Enclosing the natural occupation numbers of 2-fluorothiophene

2-Fluorothiophene, C₄H₃FS, is the planar ring S–C(F)–CH–CH–CH, numbered 1 to 5 in that order, with F6 on C2. The ring atoms lie on a circle in the yz plane, with z pointing from its centre to S1 and numbers increasing from +z towards +y, and outside bonds are radial. It has S1–C2 = 1.73, C2–C3 = 1.38, C3–C4 = 1.42, C4–C5 = 1.38, C5–S1 = 1.72, C2–F6 = 1.32 and C–H = 1.09 Å. Ĥ is the Coulomb Hamiltonian of 8 π electrons (44 more are frozen) in 6 orbitals: π₁² π₂² π₃² π₄² of Hartree–Fock (RHF) in cc-pVDZ, and the 2 virtual π combinations closest to the STO-3G space. Its rounded integrals define a finite-basis problem, not the continuum one. Energies are in mEh, with totals counted from E(RHF) = −650.146 Eh. The Fock levels are π₁ −720 (85% on F6), π₂ −527 (32% on S1), π₃ −355 (53% on S1), π₄ −330 (37% on C5), π₅ 206 (33% on C2) and π₆ 345 (37% on C4). Percentages are uncertified weights of orbitals on atoms and, below, of vectors in excitations i → a of the RHF determinant (only the largest are listed).

ψ is the lowest of 105 ¹A′ states (in Cs), and n₁ ≥ … ≥ n₆ are the eigenvalues of its spin-summed one-electron density matrix. Given sharp floors L under its energy and β under the next level, bound them from the energies E and occupations of trial states φ: Ritz vectors in the Hartree–Fock determinant's Krylov spaces. Bounds are rounded outwards. Widths are taken from the printed bounds; other table entries, intermediate steps and diagnostics use unrounded values.

As an exception, sums of occupations come from their rounded bounds. The margin (±) from Weyl's inequality is rounded up.

The second ¹A′ level (55% π₃ → π₅), rounded down, is β = 247. A verified Cholesky factorization of Ĥ − β plus a rank-one term proves that only ψ lies below it (this step needs the whole matrix, and is not timed below). A converged Temple bound gives L ≈ −46.809. By Eckart, the angle between φ and ψ has sin²θ ≤ (E − L)/(β − L). Half of any orbital's occupation is a probability, sin²α, and no measurement separates two states by more than their angle, so α moves by at most θ. By min–max this holds for each n_k.

Krylov 2 lies 5.1932 above L, so θ ≤ arcsin √(5.1932/293.809) ≈ 0.1334. Its n₅ = 0.0481 has α = 0.1558, so ψ's lies between 2 sin²(0.1558 − θ) and 2 sin²(0.1558 + θ), in [0.001, 0.163]. Its n₄ = 1.9545 has α = 1.4194, so ψ's lies between 2 sin²(1.4194 − θ) and 2 sin²(1.4194 + θ), in [1.842, 2]. Weyl's inequality with the trace distance gives only n₅ = 0.0481 ± 0.266, which does not even prove it positive. The last column divides by the uncertified true n₅ = 0.0782.
φ | dimension | ms to find φ | E − L | θ ≤ | true θ (uncertified) | n₄ of φ | of ψ | n₅ of φ | of ψ | width/n₅
RHF | 1 | <0.1 | 46.8 | 0.411 | 0.25 | 2 | [1.681, 2] | 0 | [0, 0.319] | 4.1
Krylov 2 | 2 | 0.1 | 5.19 | 0.134 | 0.083 | 1.9545 | [1.842, 2] | 0.0481 | [0.001, 0.163] | 2.1
Krylov 4 | 4 | 0.2 | 0.266 | 0.0301 | 0.021 | 1.9275 | [1.903, 1.949] | 0.0737 | [0.052, 0.099] | 0.60
Krylov 6 | 6 | 0.3 | 0.0274 | 0.00967 | 0.0072 | 1.9235 | [1.915, 1.931] | 0.0777 | [0.070, 0.086] | 0.20
Krylov 8 | 8 | 0.3 | 0.00241 | 0.00287 | 0.0018 | 1.9230 | [1.9207, 1.9252] | 0.0782 | [0.0760, 0.0805] | 0.058

With Krylov 8's θ ≤ 0.00287:
occupation | φ's natural orbital | in φ | α | in ψ
n₁ | 93% π₁ | 1.9997 | 1.5594 | [1.99959, 1.99986]
n₂ | 50% π₂ | 1.9953 | 1.5224 | [1.9947, 1.9959]
n₃ | 54% π₃ | 1.9548 | 1.4199 | [1.9531, 1.9566]
n₄ | 99% π₄ | 1.9230 | 1.3733 | [1.9207, 1.9252]
n₅ | 100% π₅ | 0.0782 | 0.1991 | [0.0760, 0.0805]
n₆ | 100% π₆ | 0.0489 | 0.1570 | [0.0471, 0.0507]

The weak occupations, from n₅ on, add up to [0.1231, 0.1312], while 8 less the others gives [0.1224, 0.1320]. Between 0.02 and 1.98, a common rule for choosing active orbitals, lie n₃ to n₆, and provably no others. Lowering L by 0.1 would widen n₅ to [0.064, 0.094], by 1 to [0.039, 0.130] and by 10 to [0.0005, 0.2774].